# A lower bound that keeps the on-site repulsion, by freezing one spin at a time: 6 electrons in 5 orbitals of [CH₃CH₂···H···H]⁻ with H1 1.13 Å from C2 and 1.48 Å from H9

The reacting complex [CH₃CH₂···H···H]⁻, with H1 1.13 Å from C2 and 1.48 Å from H9, in a straight line. Bond lengths in Å: C2–H4 1.09. We keep 6 electrons in 5 atom-centred combinations of RHF/6-31G* orbitals, and freeze the other 14. They are 1 = sp(C2→H4), 2 = s(H4), 3 = s(H1), 4 = sp(C2→H1), 5 = s(H9). Only the Coulomb integrals (pp|qq) and the larger exchange integrals (pq|pq) are kept, and the mean field of the others is included in h.

H = Σ h_pq E_pq + ½ Σ (pq|rs) (E_pq E_rs − δ_qr E_ps), where E_pq = a†_p↑ a_q↑ + a†_p↓ a_q↓. It is defined by these rounded integrals, in units of 10 millihartree, with h_pq = h_qp and (pq|rs) = (qp|rs) = (rs|pq). Any others are zero.
h11 = −217, h22 = −168, h33 = −188, h44 = −221, h55 = −139, h12 = −41, h13 = −5, h14 = −5, h15 = 2, h23 = −6, h24 = −4, h25 = −1, h34 = −40, h35 = −17, h45 = 7
(11|11) = 79, (11|22) = 49, (11|33) = 38, (11|44) = 64, (11|55) = 19, (22|22) = 80, (22|33) = 26, (22|44) = 37, (22|55) = 16, (33|33) = 85, (33|44) = 49, (33|55) = 35, (44|44) = 76, (44|55) = 22, (55|55) = 58
(14|14) = 6

Proved bounds are rounded outwards, gaps and percentages come from the printed bounds, and a number after “at most” is rounded up. Means, estimates and other approximate numbers below are rounded one at a time, so a list of them can miss its exact total in the last digit, and one that shows as zero may just be small.

The aim is to bound the lowest energy E of 6 electrons from below, by an argument whose matrices have only one row for each orbital. Write n1 = E_11, T12 = E_12 + E_21 and so on, and |A|² = A†A.

## A trial state

For an upper bound use a Gutzwiller state ψ. Start from the determinant with these molecular orbitals, given as unnormalized combinations of orbitals 1 to 5:
two electrons in each of (47, 50, 2, 0, 0), (0, −1, 33, 50, −1) and (−1, 1, 10, −6, 50)
Expand it in occupations of the original orbitals, and multiply each term by g_p for every doubly occupied p, with g = (0.9, 0.75, 0.9, 0.8, 0.7).
Summing exactly over its 100 determinants gives, for the occupations and the main hops,
⟨n1⟩ ≈ 1.02, ⟨n2⟩ ≈ 0.98, ⟨n3⟩ ≈ 0.82, ⟨n4⟩ ≈ 1.34, ⟨n5⟩ ≈ 1.83, ⟨T12⟩ ≈ 1.96, ⟨T13⟩ ≈ 0.05, ⟨T14⟩ ≈ 0.00, ⟨T23⟩ ≈ 0.05, ⟨T34⟩ ≈ 1.74, ⟨T35⟩ ≈ 0.88, ⟨T45⟩ ≈ −0.65
The one-electron part of H has the mean −1262.539 and the repulsion 544.087, both rounded up, so E ≤ −718.45.

## Dropping the fluctuations

Measure the charges from round values near their means, δn = n − (1, 1, 0.8, 1.4, 1.8), and let W = ½ Σ (pp|qq) δn_p δn_q, summed over all p and q. Each exchange integral contributes ½ (pq|pq)(T_pq² − n_p − n_q) to H. Centre its square in the same way, and let
X = 3 T14²
Then
H − W − X = −740.46 + 22.7 n1 + 22.4 n2 + 33.1 n3 + 24.2 n4 + 30.2 n5 − 41 T12 − 5 T13 − 5 T14 + 2 T15 − 6 T23 − 4 T24 − T25 − 40 T34 − 17 T35 + 7 T45
Call the matrix of this one-electron operator F. Its eigenvalues, rounded down and checked exactly, are −25.75, −5.38, 24.4, 63.68 and 75.62. The Coulomb matrix (pp|qq) is positive definite, so dropping W and X and filling the lowest levels gives Onsager's bound, E ≥ −740.46 − 2·25.75 − 2·5.38 + 2·24.4 = −753.92.

That is about 35.47 below the upper bound, and ⟨W⟩ in ψ accounts for 28.65 of it, because hopping keeps the charges fluctuating:
⟨δn1²⟩ ≈ 0.40, ⟨δn2²⟩ ≈ 0.40, ⟨δn3²⟩ ≈ 0.43, ⟨δn4²⟩ ≈ 0.39, ⟨δn5²⟩ ≈ 0.15

## How much on-site repulsion can be kept

The next argument can handle on-site terms ½ u_p δn_p², so take as much of them out of W as leaves the rest a sum of squares. Then Σ u_p c_p² can't exceed Σ (pp|qq) c_p c_q for any charges c that add up to zero. The tightest limits from moving one charge between two orbitals, along with the tightest for each orbital, are
u1 + u2 ≤ 61, u1 + u4 ≤ 27, u3 + u4 ≤ 63, u3 + u5 ≤ 73
W is smallest on a pattern of charges near c = (−4, 1, −1, 4, 0), which gives the limit 16 u1 + u2 + u3 + 16 u4 ≤ 361.
Each unit of u_p gains about ½ ⟨δn_p²⟩, and the estimates here use unrounded values. Equal values can go up to about 10.6, for an estimated gain of 9.4. By this estimate, it is better to spend where the fluctuation is largest for its coefficient in these limits. Within the limits from every possible c, we maximize a weighted sum of the √(u_p + ū), where ū is the limit for equal values. We try weighting by the fluctuations, and then by how fast each u_p raises the next argument's bound, and keep the u with the higher bound. Tuning numerically gives
u = (3, 45, 30, 8, 31), with an estimated gain of 19.9.
With these values, the rest of W is smallest on a pattern of charges near c = (2, 0, 3, −3, −2), which gives the limit 4 u1 + 9 u3 + 9 u4 + 4 u5 ≤ 495.
The δn add up to zero, so eliminate δn5 from W′ = W − ½ Σ u_p δn_p² and complete the square in each of the others in turn. The weights are about 33, 2.1, 2.1 and 0.74, all positive, so W′ ≥ 0, and dropping it leaves a Hubbard model.

## Freezing one spin at a time

Let z_p = n_p − 1 and s_pσ = 2 a†_pσ a_pσ − 1, which is ±1. Then ½ u_p z_p² = Δ_p (1 + s_p↑ s_p↓), with Δ = u/4. Following Langer and Mattis, give half of this interaction to each spin. The up electrons then move in a potential ±Δ_p that the down electrons set:
K↑ = Σ M_pq (a†_p↑ a_q↑ − ½ δ_pq), with M_pq = f_pq + δ_pq Δ_p s_p↓,
and likewise for K↓. Off the diagonal, f = F. On it, f_pp = F_pp − u_p z̄_p − μ − v_p, where z̄ = z − δn is roughly the mean of z, and μ is a chemical potential, which is tuned, and usually puts zero between the filled and empty eigenvalues of f, or near a half-filled one. The terms v_p z_p are held back to cancel ones that the squares will produce, so v is adjusted to match those, both before and after the squares are rounded. Take
Δ = (0.75, 11.25, 7.5, 2, 7.75)
z̄ = (0, 0, −0.2, 0.4, 0.8)
μ = 38
v = (0, 0.1, 0.9, −0.6, −6.5)
Then f has the diagonal (−15.3, −15.7, 0.2, −16.4, −26.1). The constant gains tr F + Σ Δ + ½ Σ u z̄² + μ Σ z, and becomes −740.46 + 132.6 + 29.25 + 11.16 + 38 = −529.45. So
H ≥ K↑ + K↓ − 529.45 + 0.1 z2 + 0.9 z3 − 0.6 z4 − 6.5 z5

For two vectors χ and φ, let C = Σ χ_p a_p↑ and B = Σ (Mφ)_p a_p↑. The s_p↓ commute with every a_q↑, so B†B + BB† is just |Mφ|², and the terms with six fermion operators cancel between these two squares:
|wC + B|² + |wC† − B†|² = w² |χ|² + |Mφ|² + w ([C†, B] + [B†, C])
If the χ and φ run over dual bases, the commutators add up to 4K↑. Since s² = 1, |Mφ|² = φ·Qφ + 2 Σ Δ_p φ_p (fφ)_p s_p↓, where Q = f² + Δ². So, dividing by 4w and adding the two spins,
K↑ + K↓ ≥ −Σ (w |χ|² + φ·Qφ/w)/2 − Σ r_p z_p, with r_p = Δ_p Σ φ_p (fφ)_p/w,
where the unlabelled sums run over the basis, and each member has its own w > 0. Call the first sum the cost. The lower triangle of Q, rounded, is
1: 1970
2: 1319, 2107
3: 488, 475, 2006
4: 537, 566, 578, 1963
5: 8, 34, 156, 377, 1084

## Choosing the basis

The simplest choice makes χ = φ each orbital in turn, with w = √Q_pp. The cost is then about 44.4 + 45.9 + 44.8 + 44.3 + 32.9 = 212.3, which would give about −741.8 if the terms in z still cancelled. That wastes the off-diagonal part of Q. Replacing the basis vector φ⁽ᵏ⁾ by φ⁽ᵏ⁾ − x φ⁽ʲ⁾, and χ⁽ʲ⁾ by χ⁽ʲ⁾ + x χ⁽ᵏ⁾, keeps the bases dual. To second order it is best at x = Q_jk/(w_j (w_j + w_k)), where it gains Q_jk²/(2 w_j w_k (w_j + w_k)). These are the pairs with a Q_jk that is not rounded to zero, or the twelve largest if there are more, worked out from the unrounded Q.

| j, k | x | estimated gain |
| --- | --- | --- |
| 1, 2 | 0.33 | 4.73 |
| 1, 3 | 0.12 | 0.67 |
| 1, 4 | 0.14 | 0.83 |
| 1, 5 | 0.00 | 0.00 |
| 2, 3 | 0.11 | 0.60 |
| 2, 4 | 0.14 | 0.87 |
| 2, 5 | 0.01 | 0.00 |
| 3, 4 | 0.14 | 0.94 |
| 3, 5 | 0.04 | 0.11 |
| 4, 5 | 0.11 | 0.63 |

No basis can bring the cost below the trace of √Q, which is about 203.3. That is reached when Σ w χχᵀ = √Q, so take the χ from completing squares in √Q, which to first order gives the x above. We choose the basis before the last adjustment of v, and so with a Q slightly different from the one shown. The dual vectors φ form a triangular matrix. Round it to one decimal, move entries below its diagonal by 0.1 where that lowers the cost, and drop those that gain almost nothing. The χ are then the exact duals of the φ, and are shown rounded. Each w is near √(φ·Qφ/|χ|²), and each cost (w |χ|² + φ·Qφ/w)/2 is rounded up.

| φ | χ | φ·Qφ | w | cost |
| --- | --- | --- | --- | --- |
| (1, 0, 0, 0, 0) | (1, 0.4, 0.14, 0.154, 0.015) | 1970 | 40 | 48.7 |
| (−0.4, 1, 0, 0, 0) | (0, 1, 0.1, 0.11, 0.01) | 1367 | 37 | 37.39 |
| (−0.1, −0.1, 1, 0, 0) | (0, 0, 1, 0.1, 0.01) | 1881 | 43 | 43.59 |
| (−0.1, −0.1, −0.1, 1, 0) | (0, 0, 0, 1, 0.1) | 1733.2 | 41 | 41.85 |
| (0, 0, 0, −0.1, 1) | (0, 0, 0, 0, 1) | 1029 | 32 | 32.08 |

They give r ≈ (−0.01, 0.16, 0.94, −0.61, −6.49). Since |z_p| ≤ 1, what is left of Σ (v_p − r_p) z_p is at least −0.13. Hence
E ≥ −529.45 − 48.7 − 37.39 − 43.59 − 41.85 − 32.08 − 0.13 = −733.19
which closes 58% of the gap between Onsager's bound and the upper bound.

## Where the slack is

The lower bound is at most 14.74 below the upper bound. Evaluating each nonnegative part in ψ shows where that slack lies.

| part | slack |
| --- | --- |
| W′, the repulsion that was dropped | 8.74 |
| X, the exchange squares | 2.97 |
| the squares of the first row | 0.89 |
| the squares of the second row | 0.28 |
| the squares of the third row | 0.37 |
| the squares of the fourth row | 0.36 |
| the squares of the fifth row | 0.96 |
| rounding, and the leftover terms in z | 0.17 |

## Result

So −733.19 ≤ E ≤ −718.45 is proved for this Hamiltonian. The window is 14.74 wide (about 147 millihartree). Diagonalizing in floating point gives E ≈ −718.76, which isn't part of the proof.

# The same method for 6 electrons in 5 orbitals of [CH₃CH₂···H···H]⁻ with H1 1.49 Å from C2 and 0.89 Å from H9

The reacting complex [CH₃CH₂···H···H]⁻, with H1 1.49 Å from C2 and 0.89 Å from H9, in a straight line. Bond lengths in Å: C2–H4 1.09. We keep 6 electrons in 5 atom-centred combinations of RHF/6-31G* orbitals, and freeze the other 14. They are 1 = sp(C2→H4), 2 = s(H4), 3 = s(H1), 4 = sp(C2→H1), 5 = s(H9). Only the Coulomb integrals (pp|qq) and the larger exchange integrals (pq|pq) are kept, and the mean field of the others is included in h.

H = Σ h_pq E_pq + ½ Σ (pq|rs) (E_pq E_rs − δ_qr E_ps), where E_pq = a†_p↑ a_q↑ + a†_p↓ a_q↓. It is defined by these rounded integrals, in units of 10 millihartree, with h_pq = h_qp and (pq|rs) = (qp|rs) = (rs|pq). Any others are zero.
h11 = −213, h22 = −167, h33 = −189, h44 = −214, h55 = −151, h12 = −41, h13 = −2, h14 = −5, h15 = 1, h23 = −4, h24 = −5, h34 = −28, h35 = −31, h45 = 7
(11|11) = 79, (11|22) = 49, (11|33) = 33, (11|44) = 59, (11|55) = 20, (22|22) = 80, (22|33) = 24, (22|44) = 36, (22|55) = 17, (33|33) = 85, (33|44) = 42, (33|55) = 44, (44|44) = 67, (44|55) = 24, (55|55) = 69
(14|14) = 6

The aim is to bound the lowest energy E of 6 electrons from below, by an argument whose matrices have only one row for each orbital.

## A trial state

For an upper bound use a Gutzwiller state ψ. Start from the determinant with these molecular orbitals, given as unnormalized combinations of orbitals 1 to 5:
two electrons in each of (25, 22, 0, 0, 0), (0, 0, 19, 50, −6) and (−1, 0, 27, −4, 50)
Expand it in occupations of the original orbitals, and multiply each term by g_p for every doubly occupied p, with g = (0.75, 0.95, 0.9, 0.75, 0.7).
Summing exactly over its 81 determinants gives, for the occupations and the main hops,
⟨n1⟩ ≈ 1.01, ⟨n2⟩ ≈ 0.99, ⟨n3⟩ ≈ 0.90, ⟨n4⟩ ≈ 1.67, ⟨n5⟩ ≈ 1.43, ⟨T12⟩ ≈ 1.97, ⟨T14⟩ ≈ 0.01, ⟨T24⟩ ≈ −0.01, ⟨T34⟩ ≈ 1.20, ⟨T35⟩ ≈ 1.55, ⟨T45⟩ ≈ −0.85
The one-electron part of H has the mean −1292.2724 and the repulsion 569.8623, both rounded up, so E ≤ −722.41.

## Dropping the fluctuations

Measure the charges from round values near their means, δn = n − (1, 1, 0.9, 1.7, 1.4), and let W = ½ Σ (pp|qq) δn_p δn_q, summed over all p and q. Each exchange integral contributes ½ (pq|pq)(T_pq² − n_p − n_q) to H. Centre its square in the same way, and let
X = 3 T14²
Then
H − W − X = −768.78 + 30.5 n1 + 28.6 n2 + 35 n3 + 29.8 n4 + 28.5 n5 − 41 T12 − 2 T13 − 5 T14 + T15 − 4 T23 − 5 T24 − 28 T34 − 31 T35 + 7 T45
Its eigenvalues, rounded down and checked exactly, are −15.89, −2.93, 23.3, 70.53 and 77.37. The Coulomb matrix (pp|qq) is positive definite, so dropping W and X and filling the lowest levels gives Onsager's bound, E ≥ −768.78 − 2·15.89 − 2·2.93 + 2·23.3 = −759.82.

That is about 37.41 below the upper bound, and ⟨W⟩ in ψ accounts for 30.77 of it, because hopping keeps the charges fluctuating:
⟨δn1²⟩ ≈ 0.42, ⟨δn2²⟩ ≈ 0.42, ⟨δn3²⟩ ≈ 0.43, ⟨δn4²⟩ ≈ 0.25, ⟨δn5²⟩ ≈ 0.34

## How much on-site repulsion can be kept

The next argument can handle on-site terms ½ u_p δn_p², so take as much of them out of W as leaves the rest a sum of squares. Then Σ u_p c_p² can't exceed Σ (pp|qq) c_p c_q for any charges c that add up to zero. The tightest limits from moving one charge between two orbitals, along with the tightest for each orbital, are
u1 + u2 ≤ 61, u1 + u4 ≤ 28, u3 + u4 ≤ 68, u3 + u5 ≤ 66
W is smallest on a pattern of charges near c = (−4, 1, −1, 4, 0), which gives the limit 16 u1 + u2 + u3 + 16 u4 ≤ 389.
Equal values can go up to about 11.3, for an estimated gain of 10.6. Tuning numerically gives
u = (8, 43, 28, 7, 31), with an estimated gain of 22.9.
With these values, the rest of W is smallest on a pattern of charges near c = (3, −2, 1, −2, 0), which gives the limit 9 u1 + 4 u2 + u3 + 4 u4 ≤ 310.
The δn add up to zero, so eliminate δn5 from W′ = W − ½ Σ u_p δn_p² and complete the square in each of the others in turn. The weights are about 35, 2.4, 1.4 and 0.86, all positive, so W′ ≥ 0, and dropping it leaves a Hubbard model.

## Freezing one spin at a time

Take
Δ = (2, 10.75, 7, 1.75, 7.75)
z̄ = (0, 0, −0.1, 0.7, 0.4)
μ = 41
v = (0.1, 0, 0.5, −0.9, −4.4)
Then f has the diagonal (−10.6, −12.4, −3.7, −15.2, −20.5). The constant gains tr F + Σ Δ + ½ Σ u z̄² + μ Σ z, and becomes −768.78 + 152.4 + 29.25 + 4.335 + 41 = −541.795. So
H ≥ K↑ + K↓ − 541.795 + 0.1 z1 + 0.5 z3 − 0.9 z4 − 4.4 z5

The lower triangle of Q, rounded, is
1: 1827
2: 976, 1991
3: 302, 286, 1828
4: 397, 455, 342, 1117
5: −4, 48, 552, 613, 1491

## Choosing the basis

The simplest choice makes χ = φ each orbital in turn, with w = √Q_pp. The cost is then about 42.7 + 44.6 + 42.8 + 33.4 + 38.6 = 202.1, which would give about −743.9 if the terms in z still cancelled. That wastes the off-diagonal part of Q. These are the pairs with a Q_jk that is not rounded to zero, or the twelve largest if there are more, worked out from the unrounded Q.

| j, k | x | estimated gain |
| --- | --- | --- |
| 1, 2 | 0.26 | 2.86 |
| 1, 3 | 0.08 | 0.29 |
| 1, 4 | 0.12 | 0.72 |
| 1, 5 | 0.00 | 0.00 |
| 2, 3 | 0.07 | 0.25 |
| 2, 4 | 0.13 | 0.89 |
| 2, 5 | 0.01 | 0.01 |
| 3, 4 | 0.11 | 0.54 |
| 3, 5 | 0.16 | 1.13 |
| 4, 5 | 0.25 | 2.02 |

No basis can bring the cost below the trace of √Q, which is about 193.8. That is reached when Σ w χχᵀ = √Q, so take the χ from completing squares in √Q, which to first order gives the x above.

| φ | χ | φ·Qφ | w | cost |
| --- | --- | --- | --- | --- |
| (1, 0, 0, 0, 0) | (1, 0.3, 0.1, 0.14, −0.05) | 1827.4 | 40 | 45.29 |
| (−0.3, 1, 0, 0, 0) | (0, 1, 0, 0.1, 0.03) | 1570 | 39 | 39.85 |
| (−0.1, 0, 1, 0, 0) | (0, 0, 1, 0.1, 0.13) | 1786 | 42 | 42.83 |
| (−0.1, −0.1, −0.1, 1, 0) | (0, 0, 0, 1, 0.3) | 966.01 | 30 | 32.46 |
| (0.1, 0, −0.1, −0.3, 1) | (0, 0, 0, 0, 1) | 1140 | 34 | 33.77 |

They give r ≈ (0.064, −0.054, 0.509, −0.879, −4.422). Since |z_p| ≤ 1, what is left of Σ (v_p − r_p) z_p is at least −0.15. Hence
E ≥ −541.795 − 45.29 − 39.85 − 42.83 − 32.46 − 33.77 − 0.15 = −736.145
which closes 63% of the gap between Onsager's bound and the upper bound.

## Where the slack is

The lower bound is at most 13.74 below the upper bound.

| part | slack |
| --- | --- |
| W′, the repulsion that was dropped | 7.90 |
| X, the exchange squares | 2.98 |
| the squares of the first row | 0.46 |
| the squares of the second row | 0.28 |
| the squares of the third row | 0.37 |
| the squares of the fourth row | 0.93 |
| the squares of the fifth row | 0.63 |
| rounding, and the leftover terms in z | 0.19 |

## Result

So, rounding outwards, −736.15 ≤ E ≤ −722.41 is proved for this Hamiltonian. The window is 13.74 wide (about 137 millihartree). Diagonalizing in floating point gives E ≈ −722.70, which isn't part of the proof.

# The same method for 6 electrons in 5 orbitals of [CH₃CH₂···H···H]⁻ with H1 2.38 Å from C2 and 0.78 Å from H9

The reacting complex [CH₃CH₂···H···H]⁻, with H1 2.38 Å from C2 and 0.78 Å from H9, in a straight line. Bond lengths in Å: C2–H4 1.09. We keep 6 electrons in 5 atom-centred combinations of RHF/6-31G* orbitals, and freeze the other 14. They are 1 = sp(C2→H4), 2 = s(H4), 3 = sp(C2), 4 = s(H1), 5 = s(H9). Only the Coulomb integrals (pp|qq) and the larger exchange integrals (pq|pq) are kept, and the mean field of the others is included in h.

H = Σ h_pq E_pq + ½ Σ (pq|rs) (E_pq E_rs − δ_qr E_ps), where E_pq = a†_p↑ a_q↑ + a†_p↓ a_q↓. It is defined by these rounded integrals, in units of 10 millihartree, with h_pq = h_qp and (pq|rs) = (qp|rs) = (rs|pq). Any others are zero.
h11 = −196, h22 = −158, h33 = −189, h44 = −160, h55 = −139, h12 = −42, h13 = −4, h23 = −5, h24 = −1, h34 = −11, h35 = 6, h45 = −33
(11|11) = 79, (11|22) = 49, (11|33) = 54, (11|44) = 22, (11|55) = 16, (22|22) = 79, (22|33) = 34, (22|44) = 18, (22|55) = 14, (33|33) = 58, (33|44) = 29, (33|55) = 19, (44|44) = 81, (44|55) = 46, (55|55) = 77
(13|13) = 5

The aim is to bound the lowest energy E of 6 electrons from below, by an argument whose matrices have only one row for each orbital.

## A trial state

For an upper bound use a Gutzwiller state ψ. Start from the determinant with these molecular orbitals, given as unnormalized combinations of orbitals 1 to 5:
two electrons in each of (20, 17, 0, 0, 0), (0, 0, 20, 3, −2) and (0, 0, 0, 4, 5)
Expand it in occupations of the original orbitals, and multiply each term by g_p for every doubly occupied p, with g = (0.7, 1, 0.7, 0.85, 0.75).
Summing exactly over its 36 determinants gives, for the occupations and the main hops,
⟨n1⟩ ≈ 0.99, ⟨n2⟩ ≈ 1.01, ⟨n3⟩ ≈ 1.90, ⟨n4⟩ ≈ 0.93, ⟨n5⟩ ≈ 1.17, ⟨T12⟩ ≈ 1.97, ⟨T13⟩ ≈ 0.00, ⟨T23⟩ ≈ 0.00, ⟨T34⟩ ≈ 0.64, ⟨T35⟩ ≈ −0.56, ⟨T45⟩ ≈ 1.85
The one-electron part of H has the mean −1178.204 and the repulsion 509.454, both rounded up, so E ≤ −668.75.

## Dropping the fluctuations

Measure the charges from round values near their means, δn = n − (1, 1, 1.9, 0.9, 1.2), and let W = ½ Σ (pp|qq) δn_p δn_q, summed over all p and q. Each exchange integral contributes ½ (pq|pq)(T_pq² − n_p − n_q) to H. Centre its square in the same way, and let
X = 2.5 T13²
Then
H − W − X = −702.725 + 31.6 n1 + 28.1 n2 + 26.6 n3 + 22.7 n4 + 22.4 n5 − 42 T12 − 4 T13 − 5 T23 − T24 − 11 T34 + 6 T35 − 33 T45
Its eigenvalues, rounded down and checked exactly, are −13.71, −10.37, 23.6, 59.95 and 71.9. The Coulomb matrix (pp|qq) is positive definite, so dropping W and X and filling the lowest levels gives Onsager's bound, E ≥ −702.725 − 2·13.71 − 2·10.37 + 2·23.6 = −703.685.

That is about 34.94 below the upper bound, and ⟨W⟩ in ψ accounts for 27.86 of it, because hopping keeps the charges fluctuating:
⟨δn1²⟩ ≈ 0.41, ⟨δn2²⟩ ≈ 0.41, ⟨δn3²⟩ ≈ 0.09, ⟨δn4²⟩ ≈ 0.40, ⟨δn5²⟩ ≈ 0.39

## How much on-site repulsion can be kept

The next argument can handle on-site terms ½ u_p δn_p², so take as much of them out of W as leaves the rest a sum of squares. Then Σ u_p c_p² can't exceed Σ (pp|qq) c_p c_q for any charges c that add up to zero. The tightest limits from moving one charge between two orbitals, along with the tightest for each orbital, are
u1 + u2 ≤ 60, u1 + u3 ≤ 29, u2 + u3 ≤ 69, u4 + u5 ≤ 66
W is smallest on a pattern of charges near c = (−4, 1, 4, −1, 0), which gives the limit 16 u1 + u2 + 16 u3 + u4 ≤ 412.
Equal values can go up to about 11.9, for an estimated gain of 10.2. Tuning numerically gives
u = (9, 43, 8, 25, 37), with an estimated gain of 23.3.
With these values, the rest of W is smallest on a pattern of charges near c = (3, −2, −2, 1, 0), which gives the limit 9 u1 + 4 u2 + 4 u3 + u4 ≤ 320.
The δn add up to zero, so eliminate δn5 from W′ = W − ½ Σ u_p δn_p² and complete the square in each of the others in turn. The weights are about 39, 1.7, 1.7 and 0.91, all positive, so W′ ≥ 0, and dropping it leaves a Hubbard model.

## Freezing one spin at a time

Take
Δ = (2.25, 10.75, 2, 6.25, 9.25)
z̄ = (0, 0, 0.9, −0.1, 0.2)
μ = 34
v = (0.1, −0.3, −1.6, 0, −2.3)
Then f has the diagonal (−2.5, −5.6, −13, −8.8, −16.7). The constant gains tr F + Σ Δ + ½ Σ u z̄² + μ Σ z, and becomes −702.725 + 131.4 + 30.5 + 4.105 + 34 = −502.72. So
H ≥ K↑ + K↓ − 502.72 + 0.1 z1 − 0.3 z2 − 1.6 z3 − 2.3 z5

The lower triangle of Q, rounded, is
1: 1791
2: 360, 1937
3: 272, 272, 371
4: 86, 69, 47, 1328
5: −24, 3, 185, 776, 1489

## Choosing the basis

The simplest choice makes χ = φ each orbital in turn, with w = √Q_pp. The cost is then about 42.3 + 44.0 + 19.3 + 36.4 + 38.6 = 180.6, which would give about −683.3 if the terms in z still cancelled. That wastes the off-diagonal part of Q. These are the pairs with a Q_jk that is not rounded to zero, or the twelve largest if there are more, worked out from the unrounded Q.

| j, k | x | estimated gain |
| --- | --- | --- |
| 1, 2 | 0.10 | 0.40 |
| 1, 3 | 0.10 | 0.74 |
| 1, 4 | 0.03 | 0.03 |
| 1, 5 | −0.01 | 0.00 |
| 2, 3 | 0.10 | 0.69 |
| 2, 4 | 0.02 | 0.02 |
| 2, 5 | 0.00 | 0.00 |
| 3, 4 | 0.04 | 0.03 |
| 3, 5 | 0.17 | 0.40 |
| 4, 5 | 0.28 | 2.85 |

No basis can bring the cost below the trace of √Q, which is about 175.1. That is reached when Σ w χχᵀ = √Q, so take the χ from completing squares in √Q, which to first order gives the x above.

| φ | χ | φ·Qφ | w | cost |
| --- | --- | --- | --- | --- |
| (1, 0, 0, 0, 0) | (1, 0.1, 0.11, 0, 0.02) | 1791 | 42 | 42.8 |
| (−0.1, 1, 0, 0, 0) | (0, 1, 0.1, 0, 0.02) | 1883 | 43 | 43.62 |
| (−0.1, −0.1, 1, 0, 0) | (0, 0, 1, 0, 0.2) | 307 | 17 | 17.87 |
| (0, 0, 0, 1, 0) | (0, 0, 0, 1, 0.3) | 1327.5 | 35 | 38.04 |
| (0, 0, −0.2, −0.3, 1) | (0, 0, 0, 0, 1) | 1090 | 33 | 33.02 |

They give r ≈ (0.079, −0.335, −1.568, 0.029, −2.242). Since |z_p| ≤ 1, what is left of Σ (v_p − r_p) z_p is at least −0.18. Hence
E ≥ −502.72 − 42.8 − 43.62 − 17.87 − 38.04 − 33.02 − 0.18 = −678.25
which closes 73% of the gap between Onsager's bound and the upper bound.

## Where the slack is

The lower bound is at most 9.50 below the upper bound.

| part | slack |
| --- | --- |
| W′, the repulsion that was dropped | 4.55 |
| X, the exchange squares | 2.53 |
| the squares of the first row | 0.42 |
| the squares of the second row | 0.17 |
| the squares of the third row | 0.87 |
| the squares of the fourth row | 0.31 |
| the squares of the fifth row | 0.49 |
| rounding, and the leftover terms in z | 0.16 |

## Result

So −678.25 ≤ E ≤ −668.75 is proved for this Hamiltonian. The window is 9.50 wide (about 95 millihartree). Diagonalizing in floating point gives E ≈ −668.90, which isn't part of the proof.